Exactly solvable pieces for the spin-1 Heisenberg model on the maple-leaf lattice, J = (2/3, 1/2, 1)

Spins 1 sit on the infinite maple-leaf lattice (3⁴.6). Its 2D cell has six sites (A1 to A6), and A4(0,−1) is A4 shifted by (0,−1) cells. Each cell's 15 bonds form three symmetry classes:
class 1, J₁ = 2/3: A1–A2, A1–A5, A2–A5, A3–A4, A3–A6, A4–A6 (making triangles)
class 2, J₂ = 1/2: A1–A4(0,−1), A2–A6, A3–A5(−1,0) (making dimers)
class 3, J₃ = 1: A1–A3(1,0), A1–A6(0,−1), A2–A3, A2–A4(0,−1), A4–A5(−1,0), A5–A6 (making hexagons)
H = Σ J Sᵢ·Sⱼ counts each bond once, with ħ = 1. Bound the ground-state energy per site, e.

Decimal bounds are rounded outwards (lower ones down, upper ones up). Gaps and percentages come from the printed numbers.

Let cₖ be the mean of ⟨S·S⟩ over class k. The classes have 1, 1/2 and 1 bonds per site, so e = (2/3)c₁ + (1/4)c₂ + c₃. An operator inequality on a small piece, averaged over its symmetry copies, constrains c₁, c₂ and c₃ in any state. Minimizing e under such constraints gives a lower bound. A piece's sites are numbered as listed, and a sum of spins shares its letter with its quantum number.

Single bonds allow −2 ≤ c₁, c₂, c₃ ≤ 1, so e ≥ −23/6, with the optimum c = (−2, −2, −2).

Stars.
(a) On the three-arm star {A1, A3(1,0), A4(0,−1), A6(0,−1)}, K = S₂+S₃+S₄ and T = S₁+K give S₁·K = (1/2)T(T+1) − (1/2)K(K+1) − 1, with minimum −4 at (K, T) = (3, 2) (next −3 at (2, 1), then −2 at (1, 0)). Its bonds 1–3 (class 2) and 1–2, 1–4 (class 3) give c₂ + 2c₃ ≥ −4, which the last optimum's −6 violates.
(b) On the four-arm star {A1, A2, A5, A3(1,0), A6(0,−1)}, K = S₂+S₃+S₄+S₅ and T = S₁+K give S₁·K = (1/2)T(T+1) − (1/2)K(K+1) − 1, with minimum −5 at (K, T) = (4, 3) (next −4 at (3, 2), then −3 at (2, 1)). Its bonds 1–2, 1–3 (class 1) and 1–4, 1–5 (class 3) give 2c₁ + 2c₃ ≥ −5, which the last optimum's −8 violates.
(c) The four-arm star {A1, A2, A3(1,0), A4(0,−1), A6(0,−1)} has the levels of (b). Its bonds 1–2 (class 1), 1–4 (class 2) and 1–3, 1–5 (class 3) give c₁ + c₂ + 2c₃ ≥ −5, which the last optimum's −8 violates.
By (a), (b) and (c), e = (1/12)(c₂ + 2c₃) + (1/4)(2c₁ + 2c₃) + (1/6)(c₁ + c₂ + 2c₃) ≥ −1/3 − 5/4 − 5/6 = −29/12, now at c = (−1, −1, −3/2).

Simplices.
(d) On the triangle {A1, A5, A3(1,0)}, T = S₁+S₂+S₃ gives S₁·S₂ + S₁·S₃ + S₂·S₃ = (1/2)T(T+1) − 3, with minimum −3 at T = 0 (next −2 at 1, then 0 at 2). Its bonds 1–2 (class 1), 2–3 (class 2) and 1–3 (class 3) give c₁ + c₂ + c₃ ≥ −3, which the last optimum's −7/2 violates.
The new optimum also rests on a piece of an earlier kind.
(e) On the two-arm star {A1, A3(1,0), A6(0,−1)}, K = S₂+S₃ and T = S₁+K give S₁·K = (1/2)T(T+1) − (1/2)K(K+1) − 1, with minimum −3 at (K, T) = (2, 1) (next −2 at (1, 0), then −1 at (1, 1) and (2, 2)). Its two bonds of class 3 give 2c₃ ≥ −3, which the last optimum's −3 just meets.
By (e), (b) and (d), e = (1/6)(2c₃) + (5/24)(2c₁ + 2c₃) + (1/4)(c₁ + c₂ + c₃) ≥ −1/2 − 25/24 − 3/4 = −55/24, now at c = (−1, −1/2, −3/2).

Complete multipartite pieces gain nothing, as c = (−1, −1/2, −3/2) still satisfies both inequalities kept for these pieces: 2c₁ + c₂ + c₃ ≥ −6, from equal weights on the square {A1, A2, A5, A4(0,−1)} (opposite corners first); and 2c₁ + 2c₃ ≥ −6, from equal weights on the square {A1, A4(1,0), A5, A3(1,0)} (opposite corners first).

Pieces with weighted inner bonds.
(f) On the tailed triangle {A1, A6(0,−1), A5, A3(1,0)}, K = S₃+S₄, L = S₂+K and T = S₁+L give 2S₁·L + S₃·S₄ = T(T+1) − L(L+1) + (1/2)K(K+1) − 4, with minimum −7 at (K, L, T) = (1, 2, 1) and (2, 3, 2) (next −6 at (0, 1, 0)). Its bonds 1–3 (class 1), 3–4 (class 2) and 1–2, 1–4 (class 3), counted with their weights, give 2c₁ + c₂ + 4c₃ ≥ −7, which the last optimum's −17/2 violates.
(g) On the 5-site piece {A1, A3(1,0), A4(0,−1), A2, A6(0,−1)}, K = S₄+S₅, L = S₃+K, M = S₂+L and T = S₁+M give 2S₁·M + S₃·K = T(T+1) − M(M+1) + (1/2)L(L+1) − (1/2)K(K+1) − 3, with minimum −9 at (K, L, M, T) = (2, 1, 2, 1) and (2, 2, 3, 2) (next −8 at (2, 3, 4, 3)). Its bonds 1–4, 3–5 (class 1), 1–3 (class 2) and 1–2, 1–5, 3–4 (class 3), counted with their weights, give 3c₁ + 2c₂ + 5c₃ ≥ −9, which the last optimum's −23/2 violates.
(h) On the 5-site piece {A1, A6(0,−1), A5, A2, A3(1,0)}, K = S₄+S₅, L = S₃+K, M = S₂+L and T = S₁+M give 3S₁·M + S₃·K = (3/2)T(T+1) − (3/2)M(M+1) + (1/2)L(L+1) − (1/2)K(K+1) − 4, with minimum −13 at (K, L, M, T) = (2, 2, 3, 2) and (2, 3, 4, 3) (next −12 at (2, 1, 2, 1)). Its bonds 1–3, 1–4, 3–4 (class 1), 3–5 (class 2) and 1–2, 1–5 (class 3), counted with their weights, give 7c₁ + c₂ + 6c₃ ≥ −13, which the last optimum's −33/2 violates.
By (f), (g) and (h), e = (25/156)(2c₁ + c₂ + 4c₃) + (1/39)(3c₁ + 2c₂ + 5c₃) + (1/26)(7c₁ + c₂ + 6c₃) ≥ −175/156 − 3/13 − 1/2 = −289/156, now at c = (−8/13, 1/13, −19/13).

Trial states give upper bounds.
Point the spins in a plane, with A1 at 0°, A2 at 120°, A3 at 285°, A4 at 165°, A5 at 240°, A6 at 45°, and turn them by 240° and 240° per cell along the two axes. Then c₁ = cos 120°, c₂ = cos 75° and c₃ = cos 165°, so e ≤ −1.2345.
Put A3 and A5 down and A1, A2, A4 and A6 up, reversing with each step along the second axis. Then 4 of 6, 1 of 3 and 6 of 6 bonds are antiparallel, so c = (−1/3, 1/3, −1) and e ≤ −41/36 < −1.1388.
On each antiparallel bond of class 1 or 3, with i up and j down, now apply exp(−2iθ SˣᵢSʸⱼ), and write s = sin θ, u = cos θ. These gates commute, and a partner of spin S shortens a site's mean spin by u^(2S). Summing 2S over a site's partners gives m = 6 (A1, A2, A4, A6) and 8 (A3, A5). With g = uᵐ⁻¹, a gated bond's ⟨S·S⟩ is multiplied by gᵢgⱼ + s(gᵢ + gⱼ), and any other's by u^(2S) for each partner that its ends don't share:
  c₁ = (1/3)u⁸ − (2/3)u¹² − (2/3)su⁵ − (2/3)su⁷
  c₂ = (1/3)u⁴ + (1/3)u⁸ − (1/3)u¹²
  c₃ = −(1/3)u¹⁰ − (2/3)u¹² − (4/3)su⁵ − (2/3)su⁷
At s = 0.17, c ≈ (−0.47026, 0.33123, −1.15990) and e ≤ −1.3905.
Or isolate the bonds {A1, A3(1,0)}, {A2, A4(0,−1)} and {A5, A6}, repeated in every cell. Rotation-averaged ground states make all other bonds vanish. So e ≤ (−3 × 2)/6 = −1.

Each row keeps the pieces above it, except in the last column. Gaps run from the exact fractions above to the −1.3905 of the gated state, relative to its magnitude.
pieces added | inequalities kept for these pieces (the strongest for each left side) | e ≥ | gap | e ≥ from these and single bonds
single bonds | 6 | −3.8334 | 176% | −3.8334
stars | 13 | −2.4167 | 74% | −2.4167
simplices | 2 | −2.2917 | 65% | −2.6667
complete multipartite pieces | 2 | −2.2917 | 65% | −3.1667
pieces with weighted inner bonds | 114 | −1.8526 | 33% | −1.8526
The last column also rests on:
  3c₁ ≥ −3, from equal weights on the triangle {A1, A2, A5}
  for simplices, e = (3/4)c₃ + (1/4)(c₁ + c₂ + c₃) + (5/36)(3c₁) ≥ −3/2 − 3/4 − 5/12 = −8/3
  for complete multipartite pieces, e = (7/12)c₃ + (1/4)(2c₁ + c₂ + c₃) + (1/12)(2c₁ + 2c₃) ≥ −7/6 − 3/2 − 1/2 = −19/6
Of the inequalities kept in all rows together, 120 aren't printed above, as no bound in the table needs them.

So −1.8526 ≤ e ≤ −1.3905. The gated state leaves slack 1.7511 in (f), 2.4522 in (g) and 3.0800 in (h). Multiplied by 25/156, 1/39 and 1/26, that is 61%, 14% and 26% of the gap of 0.4621 (101% in all, owing to rounding). With e ≤ −1.3905, single bonds and the lettered inequalities force −1.779 ≤ c₁ ≤ 0.540; −1.500 ≤ c₃ ≤ 0.134.

Varying J₂ alone also uses:
  c₁ + 2c₂ + 4c₃ ≥ −7, from weights 2 (1–2, 1–3, 1–4) and 1 (3–4) on the tailed triangle {A1, A3(1,0), A4(0,−1), A6(0,−1)}
  c₁ + c₂ + 3c₃ ≥ −5, from weights 1 (1–2, 1–3, 1–4, 1–5, 4–5) on the 5-site piece {A1, A3(1,0), A6(0,−1), A2, A4(0,−1)}
  5c₁ + 4c₃ ≥ −9, from weights 2 (1–2, 1–3, 1–4, 1–5) and 1 (4–5) on the 5-site piece {A1, A3(1,0), A6(0,−1), A2, A5}
  3c₁ + 3c₂ + 4c₃ ≥ −8, from weights 2 (1–2, 1–3, 1–4, 1–5) and 1 (2–3, 4–5) on the bow tie {A1, A5, A3(1,0), A4(0,−1), A6(0,−1)}
  3c₁ + 4c₂ + 4c₃ ≥ −9, from weights 2 (1–2, 1–3, 1–4, 1–5, 4–5) and 1 (2–3) on the bow tie {A1, A4(0,−1), A6(0,−1), A5, A3(1,0)}
The bound is then a broken line:
J₂ | optimal c | e ≥
0 to 11/24 | (−3/5, 1/5, −3/2) | −19/10 + (1/10)J₂
11/24 to 38/51 | (−8/13, 1/13, −19/13) | −73/39 + (1/26)J₂
38/51 to 10/9 | (−3/4, −1/4, −5/4) | −7/4 − (1/8)J₂
10/9 to 4/3 | (−2/5, −2/5, −7/5) | −5/3 − (1/5)J₂
4/3 to 17/12 | (−1/5, −3/5, −7/5) | −23/15 − (3/10)J₂
17/12 to 11/6 | (0, −1, −5/4) | −5/4 − (1/2)J₂
11/6 to 2 | (1, −2, −1) | −1/3 − J₂